20 spin-polarized electrons in a three-dimensional parabolic dot

N = 20 spin-polarized electrons have H = Σ½(pᵢ² + rᵢ²) + ΣV(rᵢⱼ) on ℝ³, in oscillator units, with V = 0.5/r for each of 190 pair distances r. This is Hooke's atom with ω = 4 in atomic units. E is the ground-state energy.

Bounds are rounded outwards (lower ones down, upper ones up), and the constants in the tangent and Onsager bounds in the safe direction. Gaps come from the printed numbers.

Filling shells gives 1 × 1.5 + 3 × 2.5 + 6 × 3.5 + 10 × 4.5 = 75 for V = 0, of which 73.5 is internal. Keeping fractions x of the internal kinetic energy and y of the trap leaves 73.5√(xy).

Tangent: convexity in r² gives 1/r ≥ 3/(2 × 3.1) − r²/(2 × 3.1³). Over 190 pairs that uses 20 × 0.5/3.1³ ≤ 0.33568 of the trap, so E ≥ 1.5 + 73.5√0.66432 + 142.5/3.1, at least 107.37.

Pairs: give them 0.05 of the kinetic energy and 0.38 of the trap, as 0.1p²/20 + 0.38r²/40 + 0.5/r each. Its levels are certified to be at least 0.2653 in odd states. So E ≥ 1.5 + 73.5√(0.95 × 0.62) + 190 × 0.2653 ≥ 108.31. Giving them everything, as Hall and Post do, yields 92.98.

Onsager: centre a countercharge 20 on the centre of mass, ρ = 0, filling a ball of radius 3. Its potential is at least 30(1 − ρ²/27)/3, and its self-energy is 240/3. Spreading each electron in a ball of radius 3/∛20 costs at most 0.9∛20/3. As field energy is positive, ΣV + 0.37038 × ½Σρᵢ² ≥ 0.5 × (120.000 − 16.287) up to rounding, so E ≥ 1.5 + 73.5√0.62962 + 51.856, at least 111.67.

From above, take the closed-shell determinant at internal frequency Ω. By relative quanta q, with 1/r in units of √(Ω/2π):
q | pairs | ⟨1/r⟩ | product
1 | 345/4 | 4/3 | 115.000
3 | 155/2 | 1 | 77.500
5 | 105/4 | 5/6 | 21.875
The sum is 214.375, so the energy is 1.5 + 36.75(Ω + 1/Ω) + 42.762√Ω, and Ω = 0.78 gives E ≤ 115.05.

Relative to the shift 115.05 − 75, the gaps are 19% for the tangent, 17% for pairs and 8.4% for Onsager, so 111.67 ≤ E ≤ 115.05.

For other N:
N | free | tangent point | tangent bound | radius | Onsager | Ω | upper
10 | 30 | 2.7 | 38.61 | 2.65 | 39.19 | 0.84 | 40.49
19 | 70.5 | 3.05 | 99.82 | 2.95 | 103.59 | 0.78 | 106.77
21 | 80.5 | 3.1 | 115.87 | 3.05 | 120.71 | 0.77 | 124.36
40 | 190 | 3.6 | 306.48 | 3.45 | 327.35 | 0.71 | 335.88